Freezing one spin at a time: a lower bound for a C₁₂H₁₂ dianion with one pentagon in the Hubbard model

The neutral parent is C₁₂H₁₂, with the SMILES C=CC(C=C)=CC1=CC(=C)C=C1. Its 12 carbons, numbered in that order, have one π orbital each, and the 12 bonds are 1–2–3–4–5, 6–7–8–9–10, 11–12, 3–6, 7–12 and 9–11. The Hamiltonian is H = −t Σ hᵢⱼ + U Σ nᵢ↑nᵢ↓, where hᵢⱼ = Σσ (c†ᵢσ cⱼσ + h.c.) hops along a bond. Here t = 1 and U = 3, so energies are in units of t.

We bound E₀, the lowest energy of this finite lattice model with 14 π electrons, from below using only 12×12 matrices.

Bounds are rounded outwards (lower ones down, upper ones up), unless marked “about”. Gaps and percentages come from the printed numbers.

The Hückel levels are −2.264, −1.912, −1.209, −1, −0.728, −0.330, 0.204, 0.594, 1, 1.672, 1.853 and 2.120, so 14 free electrons close a shell below a gap of 0.390. Minimizing the one-body part and the interaction separately gives about −8.48. From above, the best determinant found, with Sᶻ = 1, gives −2.578 and a Lanczos vector of spin 0 over 627,264 determinants gives E₀ ≤ −3.879, a correlation energy of 1.301.

Every multiplet has a state with seven electrons of each spin. Write H = H↑ + H↓, where H↑ has the up spins' one-body terms and half of the interaction. The down electrons don't move in H↑ (a Falicov–Kimball model), so its minimum is found by freezing them on seven atoms, raising those by 1.5, and filling the lowest seven levels. H↓ has the same minimum. There are 792 patterns, in 484 symmetry classes, and all were bounded in interval arithmetic in 0.04 s. These are the lowest eight and the highest two. A bond is cut if just one of its ends holds a frozen electron.

frozen on | equivalent patterns | bonds cut | moving electrons there | energy ≥
{2, 3, 4, 6, 7, 9, 12} | 1 | 7 | 2.76 | −2.4593
{2, 4, 6, 7, 9, 11, 12} | 1 | 8 | 2.81 | −2.3986
{2, 3, 4, 6, 9, 11, 12} | 1 | 6 | 2.81 | −2.3728
{1, 2, 4, 6, 7, 9, 12} | 2 | 9 | 2.85 | −2.3713
{1, 2, 3, 4, 5, 7, 9} | 1 | 7 | 2.79 | −2.3673
{2, 3, 4, 6, 7, 9, 11} | 1 | 7 | 2.83 | −2.3592
{1, 2, 3, 4, 6, 9, 12} | 2 | 7 | 2.86 | −2.3442
{1, 3, 4, 6, 7, 9, 12} | 2 | 8 | 2.83 | −2.3432
{1, 5, 6, 7, 8, 10, 11} | 1 | 8 | 3.20 | −1.6372
{1, 5, 6, 8, 10, 11, 12} | 1 | 9 | 3.23 | −1.6041

With {2, 3, 4, 6, 7, 9, 12} frozen, the filled levels are −1.456, −0.826, −0.500, −0.413, −0.304, 0.198 and 0.842, and the next is 1.739. Before rounding, the filled levels add up to the table's first energy, so E₀ ≥ 2×(−2.4593) = −4.9186. That closes 77% of the distance from −8.48 to the upper bound and leaves 80% of the correlation energy.

Nothing yet makes the frozen and the moving electrons share one density, as the two spins do at Sᶻ = 0 in any multiplet. Adding Σ wᵢ(nᵢ↑ − nᵢ↓) to H↑ and subtracting it from H↓ leaves H unchanged, and keeps the halves mirror images. A moving electron now pays wᵢ and a frozen one −wᵢ. The table gives mean densities per spin and atom for the pattern above, each rounded on its own, and tuned values of w, with w₁ = 0.

equivalent atoms | frozen | moving | trial state | w
1, 5 | 0 | 0.85 | 0.57 | 0
2, 4 | 1 | 0.30 | 0.55 | −0.07
3 | 1 | 0.55 | 0.61 | −0.06
6 | 1 | 0.37 | 0.60 | 0.03
7 | 1 | 0.52 | 0.59 | −0.08
8 | 0 | 0.84 | 0.64 | 0.03
9 | 1 | 0.34 | 0.59 | −0.09
10 | 0 | 0.90 | 0.59 | 0.12
11 | 0 | 0.80 | 0.57 | −0.03
12 | 1 | 0.39 | 0.57 | −0.04

lowest patterns now | bonds cut | filled levels' sum ≥ | Σw over the pattern | energy ≥
{1, 3, 7, 8, 9, 10, 11} | 7 | −2.2413 | −0.11 | −2.1313
{1, 2, 3, 7, 8, 10, 11} | 8 | −2.2210 | −0.09 | −2.1310
{1, 3, 7, 8, 9, 10, 12} | 7 | −2.2501 | −0.12 | −2.1301
{1, 3, 7, 8, 10, 11, 12} | 8 | −2.1899 | −0.06 | −2.1299
{2, 3, 4, 7, 9, 10, 11} | 8 | −2.4098 | −0.28 | −2.1298
{2, 3, 4, 6, 7, 8, 11} | 6 | −2.3764 | −0.25 | −2.1264

So E₀ ≥ 2×(−2.1313) = −4.2626, and the gap shrinks by 63%, to 29% of the correlation energy. For other U and electron numbers N the same steps give:

U | N | a lowest pattern at w = 0 | bonds cut | E₀ ≥ | with tuned w | E₀ ≤ (determinant)
−4 | 14 | {1, 3, 5, 7, 8, 10, 11} | 11 | −35.620 | −35.315 | −33.249
0.5 | 14 | {2, 3, 4, 6, 7, 9, 12} | 7 | −12.656 | −12.486 | −12.402
2 | 14 | {2, 3, 4, 6, 7, 9, 12} | 7 | −7.788 | −7.273 | −6.310
4 | 14 | {2, 3, 4, 6, 7, 9, 12} | 7 | −2.253 | −1.505 | 0.712
8 | 14 | {2, 3, 4, 6, 7, 9, 12} | 7 | 7.298 | 8.116 | 10.982
16 | 14 | {2, 3, 4, 6, 7, 8, 9} | 5 | 24.348 | 24.978 | 27.751
3 | 12 | {2, 4, 6, 8, 10, 12} | 11 | −8.895 | −8.806 | −6.683
3 | 16 | {1, 2, 3, 4, 7, 9, 11, 12} | 6 | 0.501 | 1.180 | 2.718